5-state Potts model on the A15 lattice, with J₁, J₂ and J₃

The infinite A15 lattice has sites (0,0,0), (2,2,2) of type A and (0,2,−1), (2,−1,0), (2,1,0), (0,2,1), (−1,0,2), (1,0,2) of type B, repeated with periods (4,0,0), (0,4,0) and (0,0,4), with metric R² = x² + y² + z². Each site has one of 5 colours s, and H = Σ J δ(sᵢ, sⱼ), counting each pair once, with couplings labelled by symmetry class.

class | R² | example | pairs per site
1 | 4 | (2,−1,0) to (2,1,0), B–B | 3/4
2 | 5 | (0,0,0) to (2,1,0), A–B | 3
3 | 6 | (2,1,0) to (0,2,1), B–B | 3

Bound the ground-state energy per site, E₀, for (J₁, J₂, J₃) = (10, −2, −3), (2, −1, 1) and (4, −3, 2).

With spatial averages P = ⟨δ(sᵢ, sⱼ)⟩, the energy per site is E = (3/4)J₁P₁ + 3J₂P₂ + 3J₃P₃. An inequality that holds in every state of a small cluster can be averaged over all the cluster's symmetry images. That makes it a linear constraint on these moments in any configuration, periodic or not. Below, a, b, c, … are the values on a cluster's sites, in order, and brackets give the classes of their pairs. Each step adds a constraint that the last optimum violates, and minimizes E again. The steps were picked from a wider search, with the final certificate known.

For (10, −2, −3), E = (15/2)P₁ − 6P₂ − 9P₃. Term by term, E ≥ −15 at the moments (P₁, P₂, P₃) = (0, 1, 1).
On the triangle a (2,−1,0), b (2,1,0), c (1,0,2) [ab in class 1; ac, bc in 3], weights 1, 1, −1 give ⟨Σ N²⟩ = 3 + 2P₁ − 4P₃ ≥ 1, or L₁ = 1 + P₁ − 2P₃ ≥ 0. Here N is the total weight of the sites of one colour, and 5 integers with a given sum have the least Σ N² when as equal as possible. It was −1 at the last optimum; now linear programming gives E ≥ −21/2 at (0, 1, 1/2).
On the triangle a (2,−1,0), b (0,0,0), c (2,1,0) [ac in 1; ab, bc in 2], weights 1, −1, 1 give ⟨Σ N²⟩ = 3 + 2P₁ − 4P₂ ≥ 1, or L₂ = 1 + P₁ − 2P₂ ≥ 0. It was −1; now E ≥ −15/2 at (0, 1/2, 1/2).
The certificate is E + 15/2 = (9/2)L₁ + 3L₂, in which no term is negative. From above, a search of periodic cells suggests colour 1 everywhere. Per cell 6 of 6, 24 of 24 and 24 of 24 pairs are alike, and the moments are (1, 1, 1), so E₀ = −15/2.
Relative to the ordering energy (a uniformly random configuration’s energy minus this one’s), −3/2 + 15/2 = 6, the gap went 125%, 50%, 0, and dropping one constraint reopens it to 75% (L₁) or 50% (L₂).

For (2, −1, 1), E = (3/2)P₁ − 3P₂ + 3P₃. With L₁ and L₂, E ≥ −3/2 at (0, 1/2, 0).
On the tetrahedron a (2,−1,0), b (0,0,0), c (2,1,0), d (1,0,2) [ac in 1; ab, bc, bd in 2; ad, cd in 3], weights 1, −1, 1, 1 give ⟨Σ N²⟩ = 4 + 2P₁ − 6P₂ + 4P₃ ≥ 1+1, or L₃ = 1 + P₁ − 3P₂ + 2P₃ ≥ 0. It was −1/2; now E ≥ −1 at (0, 1/3, 0).
The certificate is E + 1 = L₃ + (1/2)P₁ + P₃. Take colour 1 at (−2,−1,0), (−2,3,0); colour 2 at (1,0,−2), (2,3,0), (0,−2,1), (3,0,2), (0,2,3); colour 3 at (−1,0,−2), (2,−1,0), (0,2,1), (5,0,2), (0,−2,3); colour 4 at (2,2,−2), (0,−2,−1), (0,2,−1), (0,0,0), (2,1,0), (0,4,0), (−1,0,2), (2,2,2), (1,4,2), (2,1,4); otherwise colour 5, with periods (4,4,4), (4,−4,4), (−4,4,4) (32-site cell). Per cell 0 of 24, 32 of 96 and 4 of 96 pairs are alike, and the moments are (0, 1/3, 1/24), so −1 ≤ E₀ ≤ −7/8. The gap, 1/12 + 1/24 = 1/8, comes from L₃ = 1/12 and P₃ = 1/24. The search did not close it.
Relative to the ordering energy, 3/10 + 7/8 = 47/40, the gap went 53%, 11%, and dropping one constraint widens it to 53% (L₃). The simpler choice of colour 1 at (2,3,0); colour 2 at (3,0,2); colour 3 at (0,2,3); otherwise colour 4, with periods (4,0,0), (0,4,0), (0,0,4) (8-site cell) has moments (0, 1/2, 1/4), so the certificate's nonzero term is P₃ = 1/4, and it lies 1/4 above the lower bound.

For (4, −3, 2), E = 3P₁ − 9P₂ + 6P₃. With L₁ to L₃, E ≥ −3 at (0, 1/2, 1/4).
The certificate is E + 3 = 3L₃. Take colour 1 at (2,3,0); colour 2 at (3,0,2); colour 3 at (0,2,3); otherwise colour 4, with periods (4,0,0), (0,4,0), (0,0,4) (8-site cell). Per cell 0 of 6, 12 of 24 and 6 of 24 pairs are alike, which matches the optimum, so E₀ = −3.
Relative to the ordering energy, 3, dropping one constraint reopens the gap to 100% (L₃). In this structure (0,2,3) and its periodic copies can each change at no cost, and no two share a term, so the residual entropy is at least (1/8) ln 2 per site.

The searches whose results were kept took 0.03 s, with candidate clusters and inequalities already listed.